A ground-state bootstrap for a spin-½ chain with XXZ, ZXX, X and Z terms

Each site n ∈ ℤ has a spin ½, with Pauli matrices Xₙ, Yₙ, Zₙ, and

H = Σₙ [−XₙXₙ₊₁Zₙ₊₂ − ZₙXₙ₊₁Xₙ₊₂ + 1.5 Xₙ + 0.25 Zₙ].

Without a trial state, bound ⟨ZₙXₙ₊₂⟩ and the energy per site, e, in every translation-invariant ground state.

Bounds are rounded outwards (lower ones down, upper ones up). Widths and percentages come from the printed bounds.

A ground state is stationary and no local operator A can lower its energy, so ⟨[H, A]⟩ = 0 and ⟨A†[H, A]⟩ ≥ 0. Here

[H, Xₙ] = 2i(0.25Yₙ − Xₙ₋₂Xₙ₋₁Yₙ − YₙXₙ₊₁Xₙ₊₂),
[H, Yₙ] = 2i(−0.25Xₙ + 1.5Zₙ + Xₙ₋₂Xₙ₋₁Xₙ − Zₙ₋₂Xₙ₋₁Zₙ − Xₙ₋₁ZₙZₙ₊₁ − Zₙ₋₁ZₙXₙ₊₁ + XₙXₙ₊₁Xₙ₊₂ − ZₙXₙ₊₁Zₙ₊₂),
[H, Zₙ] = 2i(−1.5Yₙ + Zₙ₋₂Xₙ₋₁Yₙ + Xₙ₋₁YₙZₙ₊₁ + Zₙ₋₁YₙXₙ₊₁ + YₙXₙ₊₁Zₙ₊₂).

A semidefinite program over locally translation-invariant density matrices on four spins gives only ⟨ZₙXₙ₊₂⟩ ≥ −1. Each line adds one equation, or the real part of one inequality, rescaled and with its strings translated to the origin. It was picked for its gain and brevity, from up to 12 violated ones tried at that step. Its value at the previous optimum and the program's new bound follow. Any last steps that gained almost nothing are left out.
- A = Y₁ − iZ₁: ⟨12X₁ + Z₁ − 8X₁Z₂ − 8Z₁X₂ − 8X₁Z₃ − 8Z₁X₃ − 20X₁X₂Z₃ − 20Z₁X₂X₃⟩ ≤ −12 (was 8.00), and now ⟨ZₙXₙ₊₂⟩ ≥ −0.806.
- A = Y₁: ⟨X₁ − 6Z₁ − 8X₁X₂X₃ + 4X₁Z₂Z₃ + 8Z₁X₂Z₃ + 4Z₁Z₂X₃⟩ = 0 (was −4.75), and now ⟨ZₙXₙ₊₂⟩ ≥ −0.756.
- A = Y₁X₂: ⟨X₁X₂ − Y₁Y₂ − 6Z₁X₂ + 4Z₁Z₂ − 4X₁X₃ + 4Z₁Z₃ − 4X₁X₂X₃X₄ + 4Y₁Y₂X₃X₄ + 4Z₁X₂Z₃X₄⟩ = 0 (was −1.71), and now ⟨ZₙXₙ₊₂⟩ ≥ −0.748.

Starting afresh from ⟨ZₙXₙ₊₂⟩ ≤ 1:
- A = Y₁Y₂ − iZ₁Y₂: ⟨24X₁ + 3Z₁ + 12X₁X₂ + 2X₁Z₂ − 8Z₁X₂ − 12X₁X₂Z₃ − 20Z₁X₂X₃ − 8X₁X₂X₃Z₄ − 8X₁Z₂X₃X₄⟩ ≤ −12 (was 0.00), and now ⟨ZₙXₙ₊₂⟩ ≤ 0.846.
- A = 2X₁ + X₂ − 2X₁X₂: ⟨13Z₁ − 4X₁Z₂ − 8Z₁X₂ + 16X₁Z₃ + 32Z₁X₃ − 52X₁X₂Z₃ − 52Z₁X₂X₃ + 32X₁X₂Z₃X₄ + 16X₁Z₂X₃X₄⟩ ≤ 0 (was 17.11), and now ⟨ZₙXₙ₊₂⟩ ≤ 0.819.
- A = Z₁Y₂: ⟨6Y₁Y₂ + 5Z₁X₂ − 6Z₁Z₂ − 4Z₁X₂X₃X₄ − 4Z₁X₂Y₃Y₄ + 4Z₁Z₂X₃Z₄⟩ = 0 (was −1.38), and now ⟨ZₙXₙ₊₂⟩ ≤ 0.812.
- A = Y₁Z₂: ⟨5X₁Z₂ + 6Y₁Y₂ − 6Z₁Z₂ − 4X₁X₂X₃Z₄ − 4Y₁Y₂X₃Z₄ + 4Z₁X₂Z₃Z₄⟩ = 0 (was −1.12), and now ⟨ZₙXₙ₊₂⟩ ≤ 0.807.

Starting afresh from e ≤ 2.191:
- A = Y₁Z₂ − 2iZ₁Z₂: ⟨60X₁ + Z₁ + 24X₁X₂ − 16Z₁X₂ − 16X₁Z₃ − 44X₁X₂Z₃ − 36Z₁X₂X₃ − 16X₁X₂X₃Z₄⟩ ≤ −24 (was 126.02), and now e ≤ 0.308.
- A = 3Z₁Y₂ − iZ₁Z₂: ⟨120X₁ + 9Z₁ + 36X₁X₂ − 24X₁Z₂ − 24Z₁X₃ − 44X₁X₂Z₃ − 116Z₁X₂X₃ − 24Z₁X₂X₃X₄⟩ ≤ −36 (was 46.11), and now e ≤ 0.089.
- A = Z₂ − X₁Z₂: ⟨12X₁ + Z₁ − 12X₁X₂ + 8X₁Z₂ + 8Z₁X₃ − 20X₁X₂Z₃ − 12Z₁X₂X₃ + 8X₁X₂X₃Z₄⟩ ≤ 0 (was 15.34), and now e ≤ −0.062.

The state may be averaged over complex conjugation and over the Pauli strings that commute with H, which settles many equations. With the remaining ones that fit the window (for single strings A within it), and the inequalities of all A on k adjacent spins, the bounds are as follows. Widths are those of e, relative to the estimate |e| ≈ 2.0572 from the trial state below.

spins | k | equations | ⟨ZₙXₙ₊₂⟩ | e | width / |e| | time
3 | 1 | 1 | −0.991 to 1 | −2.435 to 0.618 | 148% | 0.09 s
4 | 2 | 5 | −0.567 to 0.601 | −2.191 to −0.608 | 77% | 0.2 s
5 | 3 | 22 | −0.437 to 0.073 | −2.0728 to −1.102 | 47% | 2 s
6 | 3 | 94 | −0.427 to −0.005 | −2.062 to −1.175 | 43% | 37 s

A matrix-product state of bond dimension 32 has ⟨ZₙXₙ₊₂⟩ = −0.4210 and proves e ≤ −2.0572. On five spins:

conditions | ⟨ZₙXₙ₊₂⟩
equations only | −0.588 to 0.698
equations, k = 1 | −0.487 to 0.696
equations, k = 2 | −0.440 to 0.479
equations, k = 3 | −0.437 to 0.073
e ≤ −2.0572 only | −0.488 to −0.369
equations, k = 3, e ≤ −2.0572 | −0.437 to −0.408

The interval from commutators, of width 0.510, is 4.3 times wider than the one from the trial energy, of width 0.119. On five spins positivity alone gives e ≥ −2.0743, and commutators raise that to −2.0728, closing about 9% of its gap to −2.0572. Without a trial state, the best bounds are −0.427 ≤ ⟨ZₙXₙ₊₂⟩ ≤ −0.005 and −2.062 ≤ e ≤ −1.175. They come from the first table's row for six spins. The programs' certificates are not printed.